A Landau-level droplet of twelve bosons at L = 35 with V₀, V₂ and V₄ repulsion: bounds from smaller clusters

Twelve bosons in the plane are restricted to one Landau level, with orbitals of angular momentum 0, 1, 2, … and total angular momentum L = 35, which leaves 10,489 states. A pair of relative angular momentum m (even) has the energy V_m = 1 at m = 0, 0.5 at m = 2, 0.25 at m = 4 and 0 beyond. Bound the least interaction energy E.

Bounds are rounded outwards (lower ones down, upper ones up), the certificate's constant down, and the first term of each S(x) up. Gaps come from the printed numbers.

The energy is Σ V_m n_m, where n_m ≥ 0 is the mean number of pairs with that m, so conditions on the n_m bound it from below. The m of the 66 pairs sum to 12/2 times the part of L that isn't in the centre of mass, so Σ m n_m ≤ 12·35/2 = 210, a mean m ≤ 35/11. The optimum, on the convex hull of V_m, is n₂ = 46.5 and n₆ = 19.5, with V₂ = 0.5 and V₆ = 0, so E ≥ 46.5·0.5 + 19.5·0 → 23.25.

The guiding-centre structure factor at wave number √x is a mean square. Averaged over directions, that says S(x) = 6 exp(x/2) + Σ n_m L_m(x) ≥ 0, with Laguerre's L_m. With the first term rounded up, that optimum has S(1.2) ≈ 10.94 + 46.5·(−0.680) + 19.5·0.016 ≈ −20.4. Imposing it at 19 points up to x = 5 gives 26.08, at n₀ ≈ 11.32, n₂ ≈ 29.52 and n₆ ≈ 25.16 (rounded afterwards). The rounded certificate is V_m ≥ 0.8458 − 0.1344 m + 0.1542 L_m(1) for m = 0, 2, …, 34, so E ≥ 66·0.8458 − 0.1344·210 − 0.1542·9.9 ≥ 26.07. The unrounded certificate, which isn't printed, proves the stronger 26.08.

Clusters give another bound. Let e_k(M) be the least energy of k particles with angular momentum M. Any k of the twelve have the same energy per pair as the whole, and a mean internal M ≤ 35(k − 1)/11, so the lower convex hull of e_k over all M ≤ 35 bounds that energy. Only M near the mean are listed, but the hull also takes in the others, bounded by diagonalization or by the hull for k − 1.
k = 3, mean M ≤ 70/11: for M = 2 to 11, e₃ ≥ 2.25, 1.875, 1.7812, 1.5468, 1.125, 1.1249, 0.8437, 0.5856, 0.5856, 0.5833. The hull rests on M = 6 and 9, so E ≥ (66/3)·[(29/33)·1.125 + (4/33)·0.5856] ≥ 23.31.
k = 4, mean M ≤ 105/11: for M = 5 to 14, e₄ ≥ 3.9999, 3.3454, 3.0937, 2.683, 2.4776, 2.3307, 2.0061, 1.669, 1.669, 1.4866. The hull rests on M = 8 and 12, so E ≥ (66/6)·[(27/44)·2.683 + (17/44)·1.669] ≥ 25.20.
k = 5, mean M ≤ 140/11: for M = 8 to 17, e₅ ≥ 5.6017, 5.2526, 4.8575, 4.608, 4.1431, 3.9906, 3.6121, 3.2369, 3.2259, 3.0476. The hull rests on M = 12 and 15, so E ≥ (66/10)·[(25/33)·4.1431 + (8/33)·3.2369] ≥ 25.89.
k = 6, mean M ≤ 175/11: for M = 11 to 20, e₆ ≥ 8.1176, 7.5616, 7.3401, 6.781, 6.3152, 6.1342, 5.7239, 5.2382, 5.2382, 4.8687. The hull rests on M = 15 and 18, so E ≥ (66/15)·[(23/33)·6.3152 + (10/33)·5.2382] ≥ 26.35.

From above, the best single configuration, in the orbitals 0² 3⁹ 8¹ (exponents are occupations), has n₀, n₂, …, n₁₄ ≈ 18.22, 21.98, 9.97, 12.30, 0.24, 3.30, 0, 0 and, from all its unrounded n_m, E ≤ 31.70. Diagonalization gives 17.28, 14.90, 12.08, 21.06, 0.65, 0.03, 0.004, 0.0001 and E ≤ 27.75.
bound | largest matrix | E ≥ | gap/27.75 | time
pairs | 1 | 23.25 | 16% | –
pairs and S(x) | 1 | 26.08 | 6.0% | 10 ms
k = 3 | 19 | 23.31 | 16% | 10 ms
k = 4 | 54 | 25.20 | 9.2% | 10 ms
k = 5 | 333 | 25.89 | 6.7% | 70 ms
k = 6 | 1360 | 26.35 | 5.0% | 2 s

For L = 32 to 37, the best of these methods, rerun at each L (reaching k = 7, 7, 6, 6, 6 and 6, with clusters capped at 1,600 states), put E in [28.93, 29.83], [28.09, 28.87], [27.06, 28.67], [26.35, 27.75], [25.63, 26.79], [24.91, 26.79]. So it falls strictly on reaching L = 33, where the lowest state can't be a centre-of-mass excitation.